Replacing the long-range repulsion in a C₁₁H₁₁ radical with one square by a short-range lower bound

The molecule is C₁₁H₁₁, with the SMILES [CH2]C(=C)C1=CC(=CC=C)C1=C. Its 11 carbons, numbered in that order, have one π orbital each, and the 11 bonds are 1–2–3, 4–5–6–7–8–9, 10–11, 2–4, 4–10 and 6–10. The Hamiltonian is H = −t Σ hᵢⱼ + U Σ nᵢ↑nᵢ↓ + Σ Vᵢⱼ(nᵢ − 1)(nⱼ − 1), where hᵢⱼ = Σσ (c†ᵢσ cⱼσ + h.c.) hops along a bond. Here t = 2.4 eV and U = 11.26 eV. The geometry is idealized as flat, with bonds of 1.4 Å, regular rings, radial bonds from the rings and 120° angles in the chains; 1–2–4–5, 10–6–7–8 and 6–7–8–9 are trans. The last sum has each pair of atoms once. At r Å apart, Vᵢⱼ is Ohno's form U/√(1 + (Ur/14.4)²) rounded to 0.01 eV, which at the shortest distances gives 7.59 eV at 1.40 Å, 6.11 eV at 1.98 Å and 5.25 eV at 2.425 Å.

E₀ is the lowest energy of this finite Pariser–Parr–Pople model with 11 π electrons. How much of the repulsion can a short-range model keep, while staying below it as an operator?

Bounds are rounded outwards (lower ones down, upper ones up), and the uniform repulsion W is rounded down. Errors come from the printed numbers.

Up to one-body terms the repulsion is ½Σᵢⱼ Vᵢⱼnᵢnⱼ, with Vᵢᵢ = U. Some of its rows are:
atom 1: 11.26, 7.59, 5.25, 5.25, 3.60, 3.24, 2.50, 2.13, 1.79, 4.30, 4.06
atom 2: 7.59, 11.26, 7.59, 7.59, 4.99, 3.98, 2.91, 2.50, 2.03, 4.99, 3.98
atom 3: 5.25, 7.59, 11.26, 5.25, 4.30, 3.24, 2.50, 2.28, 1.87, 3.60, 2.93
atom 4: 5.25, 7.59, 5.25, 11.26, 7.59, 6.11, 3.98, 3.24, 2.50, 7.59, 4.99
atom 5: 3.60, 4.99, 4.30, 7.59, 11.26, 7.59, 4.99, 4.30, 3.08, 6.11, 3.98
atom 6: 3.24, 3.98, 3.24, 6.11, 7.59, 11.26, 7.59, 5.25, 3.67, 7.59, 4.99

Put xᵢ = nᵢ − 1, so that Σxᵢ = 0; all eigenvalues below are on such neutral vectors. If V − W is positive semidefinite on them, dropping ½x·(V − W)x can only lower the energy. This is Onsager's argument, and it leaves the repulsion W and a one-body potential. The simpler model's ground state, tried in the full H, also gives an upper bound. A uniform on-site W can be as large as V's least eigenvalue, 1.645 eV, whose charge pattern is (0.09, −0.33, 0.11, 0.50, −0.34, 0.44, −0.21, 0.10, −0.02, −0.48, 0.16). With W = 1.64 eV, the dropped term's mean in H's numerical ground state is spread over V's eigenvectors as follows.

eigenvalue v | ⟨x²⟩ along it | ½(v − 1.64)⟨x²⟩
1.645 | 0.6613 | 0.002
2.210 | 0.5867 | 0.167
2.739 | 0.5670 | 0.312
3.508 | 0.5091 | 0.475
3.985 | 0.4790 | 0.562
5.688 | 0.2538 | 0.514
6.096 | 0.2349 | 0.523
8.938 | 0.1925 | 0.702
12.865 | 0.0833 | 0.468
19.448 | 0.0524 | 0.467

A small semidefinite program then chooses, for each of three ranges, a W that is positive semidefinite on neutral vectors and makes that mean nearly least, and V − W ⪰ 0 is checked exactly after rounding. The longest-ranged W is not shown. The table has each entry where some W isn't 0.

atom or pair | V | W on-site | W up to one bond
1 | 11.26 | 5.35 | 4.91
2 | 11.26 | 0.50 | 4.77
3 | 11.26 | 4.91 | 5.95
4 | 11.26 | 1.58 | 3.72
5 | 11.26 | 2.61 | 4.33
6 | 11.26 | 0.52 | 3.54
7 | 11.26 | 3.38 | 4.04
8 | 11.26 | 0.20 | 4.49
9 | 11.26 | 5.87 | 6.56
10 | 11.26 | 0.73 | 3.21
11 | 11.26 | 4.48 | 6.10
1–2 | 7.59 | 0 | 1.61
2–3 | 7.59 | 0 | 1.98
2–4 | 7.59 | 0 | 1.39
4–5 | 7.59 | 0 | 0.90
4–10 | 7.59 | 0 | 0.79
5–6 | 7.59 | 0 | 1.05
6–7 | 7.59 | 0 | 1.24
6–10 | 7.59 | 0 | 0.70
7–8 | 7.59 | 0 | 0.89
8–9 | 7.59 | 0 | 2.19
10–11 | 7.59 | 0 | 1.49

Each interacting model's energy is certified by Barta's inequality in Lieb's cone of spin-reflection-positive states, in about 1.7 s. The best determinant found gives −20.505 eV, which is 1.511 eV above the last row's upper bound. Errors are measured from that bound, as shares of this correlation energy.

W | largest eigenvalue of V − W | dropped term's mean in H's state | Σ⟨nᵢ↑nᵢ↓⟩ in the simpler model | E₀ ≥ | E₀ ≤ | lower bound's error
none (Hartree) | 19.45 | 7.160 | 2.62 | −31.127 | −19.630 | 603%
uniform on-site | 17.81 | 4.192 | 2.30 | −27.088 | −20.841 | 336%
on-site | 16.84 | 2.772 | 2.06 | −25.303 | −21.318 | 218%
up to one bond | 12.03 | 1.284 | 1.96 | −23.447 | −21.837 | 95%
up to two bonds | 6.93 | 0.651 | 1.88 | −22.707 | −21.972 | 46%
all of V | 0.00 | 0.000 | 1.81 | −22.017 | −22.016 | –

Cutting V off in the fluctuations x, while keeping the one-body potential, isn't safe. Taking U alone or U and the bonds' Vᵢⱼ as W leaves least eigenvalues of −9.62 and −10.61 eV in V − W, and gives energies of about −12.841 and −30.116 eV, the first of which is above E₀.